Free energy of the Ising antiferromagnet in a field on the square lattice

The infinite square lattice has a site at each integer (x,y). Bonds join sites that differ by (1,0) or (0,1). Each site has a spin + or −, and δᵢⱼ is 1 for equal spins and 0 otherwise, while uᵢ is 1 for + and 0 for −. The Boltzmann weight has a factor (1/2)^δᵢⱼ for each bond and (5/3)^uᵢ for each site. Up to a shift of the energy's zero, that is H = −ΣJσᵢσⱼ − hΣσᵢ with βJ = −0.347 and βh = 0.255. Z sums these weights on a box of N sites with free boundaries. Bound p = lim (ln Z)/N, which is −βf per site.

Bounds are rounded outwards (lower ones down, upper ones up). Gaps and percentages come from the printed numbers, unless stated otherwise.

Label sublattices by x + y mod 2, and give the states +, − independent probabilities (11/12, 1/12) on sublattice 0; (1/7, 6/7) on sublattice 1. By Gibbs–Bogoliubov, p is at least any state's entropy plus its mean log weight, here 0.3485 + (17/42) ln(1/2) + (89/168) ln(5/3), so p ≥ 0.3385.

Order the sites by y, then x, and write the weight as a product of one factor W per site, which depends on that site and on a few earlier ones, its shield. Summing over the last site turns its W into a number R(shield), and so on backwards, so each site multiplies Z by between min R and max R. Moving a positive factor from some sites in one W to their translates in another leaves p unchanged, and can make R more even. Site 0 is the origin, and its shield is the first k of 1, 2, … = (−1,0), (0,−1), (1,−1), (2,−1), (3,−1), (−2,0), (4,−1), (−3,0), (5,−1), (−4,0), (6,−1), (−5,0).

With nothing moved, only the sites that interact with site 0 matter.
W = (1/2)^(δ₀₁ + δ₀₂) · (5/3)^u₀, so R(++) = 5/12 + 1 = 17/12, R(+−) = R(−+) = 5/6 + 1/2 = 4/3, R(−−) = 5/3 + 1/4 = 23/12.
Hence 4/3 ≤ e^p ≤ 23/12, and 0.287 ≤ p ≤ 0.651.

At k = 2, move factors from 1 to 0 and 2 to 0.
W = (1/2)^(δ₀₁ + δ₀₂) · (5/3)^u₀ · (9/10)^(2u₀ − u₁ − u₂), so R(++) = 5/12 + 100/81 = 535/324, R(+−) = R(−+) = 3/4 + 5/9 = 47/36, R(−−) = 27/20 + 1/4 = 8/5.
Hence 47/36 ≤ e^p ≤ 535/324, and 0.266 ≤ p ≤ 0.502.

At k = 3, move factors from 1,2 to 0,3; 2,3 to 1,0; 1 to 0; 2 to 0 and 3 to 0.
W = (1/2)^(δ₀₁ + δ₀₂) · (5/3)^u₀ · (44/35)^(δ₀₃ − δ₁₂) · (17/18)^(δ₀₁ − δ₂₃) · (19/21)^(u₀ − u₁) · (28/31)^(u₀ − u₂) · (42/41)^(u₀ − u₃), so R(+++) = 0.417 + 1.006 = 1.423, R(++−) = 1.544, R(+−+) = 1.433, R(+−−) = 1.507, R(−++) = 1.544, R(−+−) = 1.430, R(−−+) = 1.362 + 0.183 = 1.545, R(−−−) = 1.425.
Hence, rounding outwards, 1.422 ≤ e^p ≤ 1.546, and 0.352 ≤ p ≤ 0.436.

Next, arbitrary moved factors are optimized for each side separately, the lower one by a local search. The upper bound is then the Markov entropy decomposition, which replaces the entropy per site by that of a site given its shield. Gaps are relative to Δ = p − 0.2554, the gain over uniformly random states, which is 0.144 at the midpoint of the best bounds.
k | shield states | p ≥ | p ≤ | gap/Δ | time
2 | 4 | 0.297 | 0.487 | 132% | 0.08 s
3 | 8 | 0.356 | 0.428 | 50% | 0.09 s
4 | 16 | 0.383 | 0.413 | 21% | 0.1 s
5 | 32 | 0.387 | 0.412 | 17% | 0.1 s
6 | 64 | 0.392 | 0.406 | 9.7% | 0.1 s
8 | 256 | 0.3960 | 0.4020 | 4.2% | 0.2 s
10 | 1,024 | 0.3975 | 0.4006 | 2.2% | 1 s
12 | 4,096 | 0.3983 | 0.3999 | 1.1% | 20 s

Adding (1,−1) at k = 3 divides the gap by 2.6, while adding (3,−1) at k = 5 removes 17% of it. The table's lower bounds first beat the product state's at k = 3. The Bethe approximation, 0.3841, lies 9.9% of Δ below the best lower bound. At k = 8, the upper bound is 0.651 with nothing moved, 0.4868 with one-site factors, 0.4058 with pairs, 0.4025 with triples and 0.4020 with four-site factors, as with all factors. Leaving one site that doesn't interact with site 0 out of the k = 8 shield raises the unrounded upper bound by these shares of Δ: (1,−1) 35%, (2,−1) 12%, (3,−1) 6.8%, (−2,0) 6.8%, (4,−1) 1.7%, (−3,0) 1.3%.

The local distribution that attains the k = 12 upper bound has, uncertified, ⟨δᵢⱼ⟩ = 0.288 and ⟨uᵢ⟩ = 0.538, against 0.202 and 0.530 in the product state. With the weight (5/3)^(uᵢ) changed to w^(uᵢ), w = 50/33 gives p ≤ 0.3489 and w = 11/6 gives p ≤ 0.4515. As p is convex in ln w, with slope ⟨uᵢ⟩, chords to p ≥ 0.3983 prove 0.518 ≤ ⟨uᵢ⟩ ≤ 0.559, averaged over sites.